The Lipkin–Meshkov–Glick model with 100 fermions: bounds from sums of squares

100 fermions occupy two 100-fold levels a distance 60 apart, in the multiplet of largest quasi-spin. They have the pair-scattering term −(S₊² + S₋²)/2 and an exchange term 0.5 (S_x² + S_y²). On the 101 states of S = 50, with [S_x, S_y] = iS_z,
H = −0.5 S_x² + 1.5 S_y² + 60 S_z.
Bound the lowest eigenvalue E.

Bounds are rounded outwards (lower ones down, upper ones up). Gaps and percentages come from the printed numbers, unless stated otherwise.

A coherent state along the unit vector n has ⟨S_x²⟩ = 2475 n_x² + 25, so ⟨H⟩ = −1237.5 n_x² + 3712.5 n_y² + 3000 n_z + 25. At n = (0, 0, −1), E ≤ −2975.0. At the unrounded minimum the curvatures of ⟨H⟩/S are 10.50 and 208.5, so harmonic fluctuations would lower its −2975.00 by (√208.5 − √10.50)²/4, to −3006.36 (uncertified). With m the projection on the unrounded best n, the states m = 49 and 48 lie 110 and 218 above m = 50, and |⟨50|H|48⟩| ≈ 70.4. Mixing m ≥ 48 gives E ≤ −2995.73, m ≥ 46 gives E ≤ −3002.05, m ≥ 42 gives E ≤ −3005.36 and m ≥ 34 gives E ≤ −3005.89.

Berezin–Lieb. H is an integral over coherent-state projectors, which resolve the identity, of a function found by S_x → 51 n_x and S_x² → 51·51.5 n_x² − 25.5. So E is at least that function's minimum on the sphere. The function is −1313.25 n_x² + 3939.75 n_y² + 3060 n_z − 25.5. Adding 1523.37 (n² − 1) and completing squares, E ≥ −25.5 − 1523.37 − 1530²/1523.37 ≥ −3085.6.

Real squares. Adding 0.6 times the Casimir S_x² + S_y² + S_z² = 2550 gives H + 1530 = 0.1 S_x² + 2.1 S_y² + 0.6 S_z² + 60 S_z. Completing each square, E ≥ −1530 − 30²/0.6 ≥ −3030.0. Equality would need the sharp values S_x = 0, S_y = 0 and S_z = −50, against ΔS_x ΔS_y ≥ |⟨S_z⟩|/2 = 25.

Complex squares are positive too, and bring in the commutators:
A = 0.103 S_x − 0.465 iS_y, A†A = 0.010609 S_x² + 0.216225 S_y² + 0.047895 S_z,
B = 0.603 S_z + 29.7675, B†B = 0.363609 S_z² + 35.899605 S_z + 886.10405625.
With 0.603 times the Casimir,
H + 1537.65 = 0.103 S_x² + 2.103 S_y² + 0.603 S_z² + 60 S_z = A†A/0.103 + B†B/0.603 + r S_y² − 29.7675²/0.603,
where r = 2.103 − 0.465²/0.103 ≈ 0.0037 > 0. So E ≥ −1537.65 − 29.7675²/0.603 ≥ −3007.15.

Diagonalization gives E ≤ −3005.9029, which is about 30.9 below the best coherent state's −2975.00. Gaps are shares of that 30.9. The ground state's unrounded moments give ⟨A†A/0.103⟩ ≈ 0.15, ⟨B†B/0.603⟩ ≈ 1.1 and ⟨r S_y²⟩ ≈ 0.023. The harmonic estimate is too low by 1.5%. The best sums of squares of polynomials of degree d in the spin give these bounds, beside the (uncertified) moments of their dual solutions. Each row has its own certificate, which isn't printed, so d = 1 can beat the rounded squares above.
d | operators | E ≥ | gap | ⟨S_x²⟩ | ⟨S_y²⟩ | ⟨S_z²⟩ | ⟨S_z⟩ | time
1 | 4 | −3007.1214 | 3.9% | 111.22 | 5.47 | 2433.31 | −49.33 | 20 ms
2 | 9 | −3005.9035 | 0.0019% | 100.85 | 6.07 | 2443.09 | −49.41 | 70 ms
exact | – | −3005.9030 | – | 100.83 | 6.07 | 2443.10 | −49.41 | –

For other spins, with the linear terms multiplied by S/50, the energy, that scale and each method's gap are below. The row S = 50 uses the figures above, and the others unrounded ones.
S | E ≤ | scale | Berezin–Lieb | real squares | d = 1 | d = 2
25/2 | −188.3 | 7.13 | 293% | 91% | 13% | ≤0.01%
25 | −752.4 | 15.0 | 270% | 83% | 7.3% | ≤0.01%
50 | −3005.9 | 30.9 | 258% | 78% | 3.9% | 0.0019%
100 | −12012.8 | 62.9 | 251% | 75% | 2.1% | ≤0.01%